Stretching zero-point energy of chlorosilane

Consider the 4 bonds of chlorosilane (SMILES [SiH3]Cl), leaving out all other motion: 1 is Si–Cl (2.079 Å, a = 1.49 Å⁻¹); 2, 3 and 4 are Si–H (1.487 Å, a = 1.47 Å⁻¹). With Δrᵢ a bond's extension and aᵢ its Morse parameter, let xᵢ = aᵢΔrᵢ ∈ ℝ, pᵢ = −i∂/∂xᵢ and yᵢ = 1 − exp(−xᵢ). Wilson's kinetic matrix and B3LYP/def2-SVP force constants, rounded and without couplings under 0.4%, give symmetric matrices g and f. In cm⁻¹, H = p·gp + y·fy, with

p·gp = 2.41p₁² + 37.4(p₂² + p₃² + p₄²) − 0.86(p₁p₂ + p₁p₃ + p₁p₄) − 0.89(p₂p₃ + p₂p₄ + p₃p₄),
y·fy = 32800y₁² + 33900(y₂² + y₃² + y₄²) + 1100(y₁y₂ + y₁y₃ + y₁y₄) + 640(y₂y₃ + y₂y₄ + y₃y₄).

Bound its lowest eigenvalue E. All claims are about this model, not about experiment.

Bounds, including any figure marked "at least", are rounded outwards (lower ones down, upper ones up); within lower bounds, ε and d·η/2 are rounded up, and the bonds' energies down, while the full N is shrunk slightly. The percentages below come from the printed numbers.

Uncoupled, each bond would be a Morse oscillator with energy √(gᵢᵢfᵢᵢ) − gᵢᵢ/4, in all 280.5523 + 3·1116.6429 = 3630.4810. Since |2gᵢⱼpᵢpⱼ| ≤ ε(gᵢᵢpᵢ² + gⱼⱼpⱼ²) for ε = |gᵢⱼ|/√(gᵢᵢgⱼⱼ), and likewise for f, paying for the cross terms leaves the shares (0.862, 0.93, 0.93, 0.93) of the gᵢᵢ and (0.949, 0.963, 0.963, 0.963) of the fᵢᵢ. So E ≥ 253.77 + 3·1056.89 = 3424.44, and with one quantum in bond 1 the next level is at least 3928.87.

Completing a square with any vector field F(x) gives p·gp ≥ div F − F·g⁻¹F. Take F = N(y − η) for a matrix N with diagonal d, so that div F = Σdᵢ(1 − yᵢ), and put η = f⁻¹d/2. What remains is a quadratic form, and

E ≥ tr N − d·η/2 whenever f − Nᵀg⁻¹N ⪰ 0.

For N = diag(256, 1112.9, 1112.9, 1112.9) that matrix has the pivots 5430, 569, 428, 4.06, and E ≥ 3594.7 − 27.21. The choice N = √(gf) makes the matrix vanish. Its trace is half the sum of the harmonic frequencies 560.5, 2245.1, 2254.6, 2254.6, which before their rounding is at least 3657.4428. It has d = (280.11, 1125.78, 1125.78, 1125.78) and η = (0.00345, 0.0162, 0.0162, 0.0162), whose unrounded values give d·η/2 ≤ 27.9105. A rounded version that passes the test exactly is N = [280.1, −9.64, −9.64, −9.64; 4.26, 1125.76, −1.54, −1.54; 4.26, −1.54, 1125.76, −1.54; 4.26, −1.54, −1.54, 1125.76], which gives 3629.470.

From above, take the product of exp(−bᵢ(1 − mᵢ)xᵢ + bᵢyᵢ), with b = (116.7, 30.11, 30.11, 30.11) and means ⟨y⟩ = m = (0.00347, 0.0162, 0.0162, 0.0162). Its energy is 1801.94 (kinetic) + 1801.49 (variances) + 27.77 (m·fm). Ritz's method multiplies it by polynomials in y. Each distance below is to the best opposite bound, 3629.537308 or 3629.537321, relative to the anharmonic correction 27.9105.

method | bound | distance | time
N diagonal | ≥ 3567.49 | 222% | 30 ms
N full (16 entries) | ≥ 3629.5323 | 0.018% | 3 ms
degree 0 (1 function) | ≤ 3631.3 | 6.3% | 30 ms
degree 2 (15 functions) | ≤ 3629.560 | 0.081% | 30 ms
degree 4 (70 functions) | ≤ 3629.537406 | 0.00035% | 40 ms
degree 6 (210 functions) | ≤ 3629.537321 | 4.7×10⁻⁵% | 70 ms

Temple's inequality, with the variance 0.003588 at degree 6 and the next level's bound 3928.87, gives E ≥ 3629.537308. That beats the full N. So 3629.537308 ≤ E ≤ 3629.537321 for chlorosilane, and the uncoupled value is too high by at least 0.94.

Forcing some entries of N to zero, and maximizing its trace again, shows what the 2 kinds of pair with the largest |NᵢⱼNⱼᵢ| are worth; the loss is the fall in the lower bound. Couplings are relative to the geometric mean of the diagonal, and the correlation of the y's is the Ritz state's.

pairs | bonds | in g | in f | correlation | loss
(1,2) (1,3) (1,4) | Si–Cl, Si–H | −0.045 | 0.016 | −0.025 | 29
(2,3) (2,4) (3,4) | Si–H, Si–H | −0.012 | 0.009 | −0.010 | 8.8

For other masses, recalculate the full N, and the Ritz value at degree 6 with b and m adapted to the new g. A deuteron on bond 2 makes g₂₂ = 19.34 and 3317.3447 ≤ E ≤ 3317.3502.

Gaps and ratios use the printed bounds unless stated. Intermediate decimals and uncertified values are each rounded from full precision. The final lower bound is from Temple's inequality. The rounded N that is printed proves less.